The ⁴F terms of g³ with a reversed quadrupole force: a test of Hund's second rule by pair counting

Three electrons occupy the 18 states of one l = 4 shell, without spin–orbit coupling. With n_λ the number of pairs of orbital angular momentum λ,
H = 79 n₀ − 100 n₁ − 46 n₂ − 53 n₃ + 23 n₄ + 31 n₅ + 72 n₆ − 2 n₇ − 38 n₈,
scaled and rounded from Coulomb repulsion on a sphere's surface, with the monopole part dropped and the quadrupole part reversed. Bound E, the lowest of the two ⁴F terms, and compare it with the term that Hund's rules pick.

Bounds are rounded outwards (lower ones down, upper ones up), the certificate's collected terms down, and the distance to Hund's term down. Gaps and percentages come from the printed numbers.

Hund's term ⁴M occurs once and contains the determinant with m = 4, 3, 2 up. That has n₅ = 9/13 and n₇ = 30/13, so E(⁴M) ≈ 16.85.

Minimizing ⟨H⟩ over mean n_λ ≥ 0, under conditions that every state obeys, bounds E from below. Of the 3 pairs, spin 3/2 makes Y = n₁ + n₃ + n₅ + n₇ = S(S + 1)/2 + 3·3·1/8 = 3 triplets. L = 3 fixes X = 2 n₁ + 6 n₂ + 12 n₃ + 20 n₄ + 30 n₅ + 42 n₆ + 56 n₇ + 72 n₈ at 12 + 3·1·20 = 72. So E ≥ −180.3, at n₁ = 16/9 and n₇ = 11/9. The squares of the charge and spin multipoles of rank k ≤ 8 can't be negative: G_k = 3 + 2 Σ R_k n_λ ≥ 0 and G′_k = 9 + 2 (Σ_(λ odd) − 3 Σ_(λ even)) R_k n_λ ≥ 0, with the 6j symbol R_k = 9(−1)^λ{4 4 λ; 4 4 k}. With v particles unpaired (the seniority), the quasi-spin Casimir gives n₀ = (3 − v)(17 − v)/36. Only v = 3 occurs here, so n₀ = 0.

Each step imposes the violated condition that raises the bound most. Bounds come from the unrounded minima.
1. G₃ = 3 − (770 n₀ + 539 n₁ + 167 n₂ − 191 n₃ − 365 n₄ − 245 n₅ + 119 n₆ + 392 n₇ − 196 n₈)/385 is −11/15 there. Imposing G₃ ≥ 0 gives E ≥ −168.7, at n₁ ≈ 1.45, n₃ ≈ 0.402 and n₇ ≈ 1.15.
Now all 16 hold. For a certificate, subtract the conditions with rounded multipliers, collect terms, and give all 3 pairs the lowest coefficient:
H ≥ H − 15.8 G₃ − 87.4 (Y − 3) − 1.7 (X − 72)
≥ 337.20 + 110.60 n₀ − 168.68 n₁ − 49.35 n₂ − 168.64 n₃ − 25.98 n₄ − 117.46 n₅ + 5.48 n₆ − 168.52 n₇ − 168.45 n₈
≥ 337.20 − 3·168.68 ≥ −168.9. The unrounded certificate, which isn't printed, proves the stronger −168.7.

The best ⁴F vector in 7 determinants, with n_λ ≈ 0, 0.89, 0, 1.07, 0, 0.04, 0, 1.00, 0, gives E ≤ −146.3. Its excess of 22.6 over −168.9 comes from the certificate's terms (multiplier times value in the unrounded state), led by 15.8·1.29 for G₃ (90%) and 51.22·0.0363 for n₅ (8%). The other 2% is rounding and smaller terms. The linear program (3 ms) leaves a gap of 14% of 163.1, that vector's distance to ⁴M. For O cubic in the fermion operators, O†O + OO† ≥ 0 has no three-body part. These T1 and T2 conditions (0.1 s) raise the bound to −160.2 (gap 8.5%).
So −177.1 ≤ E − E(⁴M) ≤ −163.1, with the lower bound from the run with T1 and T2, whose own certificate isn't printed. The trial state proves that ⁴M isn't the ground term.

Lower and upper bounds on the lowest term of each of these types, measured from ⁴M:
term | how many | linear program | + T1, T2 | at most
⁴P | 1 | −202.6 | −193.5 | −54.4
⁴F | 2 | −185.6 | −177.1 | −163.1
⁴G | 1 | −172.0 | −162.7 | −120.2
⁴H | 1 | −154.9 | −144.5 | −95.3
⁴I | 1 | −134.5 | −121.3 | 22.2
⁴K | 1 | −110.6 | −90.9 | −48.5